Relaxation rate of a birth–death process with self-repressed production

A count n = 0, 1, 2, … rises by one at rate b(n) = 40/(n + 1) (self-repressed production) and falls by one at rate d(n) = 4n + 12n²/(n² + 36) (decay + sigmoidal predation). Bound the generator's gap Δ, with no cut-off on n.

Bounds are rounded outwards (lower ones down, upper ones up), and the constant B in Hardy's inequality is rounded up. Percentages come from the printed bounds.

For any observable f, the differences f(n+1) − f(n) decay under a tridiagonal matrix whose row n is −d(n), a(n) = b(n) + d(n+1), −b(n+1). Constants drop out, so its lowest level is Δ. A positive trial vector with successive ratios v(n) gives Chen's Barta-type bound Δ ≥ inf κ(n), κ = a(n) − d(n)/v(n−1) − b(n+1)v(n).
With v = 1, κ = (4n⁶ + 20n⁵ + 364n⁴ + 2124n³ + 12720n² + 22464n + 64800)/[(n + 2)(n + 1)(n² + 36)(n² + 2n + 37)], and runs 900/37, 11.5, 128/15, 474/65, 6.56, 6.03, …. Its infimum is the limit n → ∞, so Δ ≥ 4.
With v = 6/5, κ = (2n⁷ + 28n⁶ + 228n⁵ + 1880n⁴ + 8650n³ + 43404n² + 39024n + 162432)/[3(n + 2)(n + 1)(n² + 36)(n² + 2n + 37)], and runs 752/37, 9.60, 121/15, 526/65, 8.51, 9.04, …. Its least value is at n = 2, so Δ ≥ 121/15.

From π(n+1)/π(n) = b(n)/d(n+1), the equilibrium π runs 0.0161, 0.1485, 0.3229, 0.2990, 0.1518, 0.0487, 0.0108, …, with median 3. Hardy's inequality gives Δ ≥ 1/(4B), where B is the largest product of a tail's probability and the resistance Σ1/(πb) between it and the median. From the unrounded π, the largest on each side are 0.488 × 0.232 for n ≤ 2 and 0.213 × 0.334 for n ≥ 4. So Δ ≥ 1/(4 × 0.114) ≥ 2.19.

To force κ ≥ x, take p(n) = b(n+1)v(n) from the pivots p(n) = a(n) − x − b(n)d(n)/p(n−1). Long values of b, d and a are shown to five digits, but used unrounded:
n | b | d | a | p at x = 8.5, rounded down | at 8.7, up
0 | 40 | 0 | 1640/37 | 35.8 | 35.7
1 | 20 | 160/37 | 29.2 | 18.2 | 18.1
2 | 40/3 | 9.2 | 416/15 | 12.4 | 12.3
3 | 10 | 14.4 | 386/13 | 9.57 | 9.29
4 | 8 | 256/13 | 2008/61 | 7.95 | 7.27
5 | 20/3 | 1520/61 | 110/3 | 7.27 | 5.12
6 | 40/7 | 30 | 40.632 | – | −1.55
As p(5) ≥ (5/4)b(6), continue with v = 5/4. Then κ(6 + j) − 8.5 ≥ (8j⁷ + 355j⁶ + 7175j⁵ + 83925j⁴ + 606897j³ + 2703120j² + 6613560j + 6449760)/[10(j + 7)(j + 8)(j² + 12j + 72)(j² + 14j + 85)] ≥ 0, so Δ ≥ 8.5. The pivot −1.55 shows that a finite block has a level at or below 8.7, so Δ ≤ 8.7.

The same two tests, with x optimized:
pivots kept | tail v | Δ ≥ | Δ ≤ | width over the best upper bound | seconds
2 | 6/5 | 8.06 | 24.8 | 195% | 0.3
3 | 9/7 | 8.20 | 15.9 | 90% | 0.4
5 | 7/6 | 8.579 | 9.67 | 13% | 0.4
6 | 8/7 | 8.5929 | 8.91 | 3.7% | 0.4
8 | 9/8 | 8.59571 | 8.608 | 0.14% | 0.3
9 | 10/9 | 8.59588 | 8.5975 | 0.019% | 0.3
11 | 11/10 | 8.59590 | 8.59592 | <0.001% | 0.3

So 8.59590 ≤ Δ ≤ 8.59592, a width of under 0.001% of the upper bound. Hardy reaches 25% of that bound, and v = 6/5 reaches 94%. The test function n has ⟨b⟩/Var n ≈ 12.5/1.40, about 1.04 times that bound (uncertified).